An electron in a nanocrystal of cubic symmetry with 42 facets

In nm, the crystal is cut out by x ≤ 6, x + y ≤ 8 and 2x + y ≤ 13, with their images under every permutation and sign change of x, y and z. Bound the lowest eigenvalue λ of the continuum −∇² with hard walls, and the confinement energy 38.1λ/m meV for an effective mass of m = 0.25 electron masses.

Bounds are rounded outwards (lower ones down, upper ones up). Gaps, percentages and energies in meV come from the printed bounds.

facet | copies | corners | area | distance from (0, 0, 0) | copies×area/distance
x = 6 | 6 | (6, −1, −1), (6, 1, −1), (6, 1, 1), (6, −1, 1) | 4 | 6 | 4
x + y = 8 | 12 | (5, 3, −3), (4, 4, −4), (3, 5, −3), (3, 5, 3), (4, 4, 4), (5, 3, 3) | 14√2 | 4√2 | 42
2x + y = 13 | 24 | (6, 1, −1), (5, 3, −3), (5, 3, 3), (6, 1, 1) | 4√5 | 13√5/5 | 480/13

The volume is 48 + 448 + 416 = 912, and a ball of that volume has a lower level (Faber–Krahn), so λ ≥ 0.2727. A trial state that is constant on scaled copies of the surface gives λ ≤ π²Σ(area/distance)/(3×volume) ≈ π²×82.923/(3×912.00), at most 0.2992.

The section at height z or −z has the area S = 108 for 0 ≤ z ≤ 1, 110 − 2z² for 1 ≤ z ≤ 3, 128 − 4z² for 3 ≤ z ≤ 4, 256 − 64z + 4z² for 4 ≤ z ≤ 5 and 676 − 208z + 16z² for 5 ≤ z ≤ 6. By Faber–Krahn in the plane it costs at least V = (2.4048255…)²π/S, so the lowest level of −f″ + Vf is a lower bound. With each slab's least V, integrate −f″ + Vf = 0.253f downwards from f(6) = 0:

down to z | largest S | V ≥ | −f′/f
5.6 | 12.96 | 1.40 | 2.65
5.2 | 27.04 | 0.671 | 1.38
4.8 | 40.96 | 0.443 | 0.942
4.4 | 51.84 | 0.350 | 0.713
4 | 64.00 | 0.283 | 0.564
3.6 | 76.16 | 0.238 | 0.455
3.2 | 87.04 | 0.208 | 0.370
2.8 | 94.32 | 0.192 | 0.301
2.4 | 98.48 | 0.184 | 0.244
2 | 102.0 | 0.178 | 0.194
1.6 | 104.9 | 0.173 | 0.151
1.2 | 107.1 | 0.169 | 0.110
0.8 | 108.0 | 0.168 | 0.073
0.4 | 108.0 | 0.168 | 0.038
0 | 108.0 | 0.168 | 0.0033

With no node and f still growing at the middle, λ ≥ 0.253. Among states even under x → −x, y → −y and z → −z, Liu's Crouzeix–Raviart bound (14610 faces) puts the first two levels above 0.266 and 0.815. Given the second, Lehmann–Goerisch turns each Ritz upper bound into a lower one, here with polynomials on 204 tetrahedra:

degree | functions | lower | upper | gap/upper | time
2 | 271 | 0.2772 | 0.2799 | 0.96% | 50 ms
3 | 912 | 0.27804 | 0.27828 | 0.086% | 0.1 s
4 | 2162 | 0.278113 | 0.278181 | 0.024% | 0.3 s
6 | 7305 | 0.278137 | 0.278150 | 0.0047% | 1.5 s

With 0.278137 ≤ λ ≤ 0.278150, the energy is 42.3880 to 42.3901 meV, of which Faber–Krahn proves 98% and the slices 91%. The lowest level that is odd under x → −x lies in [0.56809, 0.56829], by the same method, so it is 44.186 to 44.220 meV higher.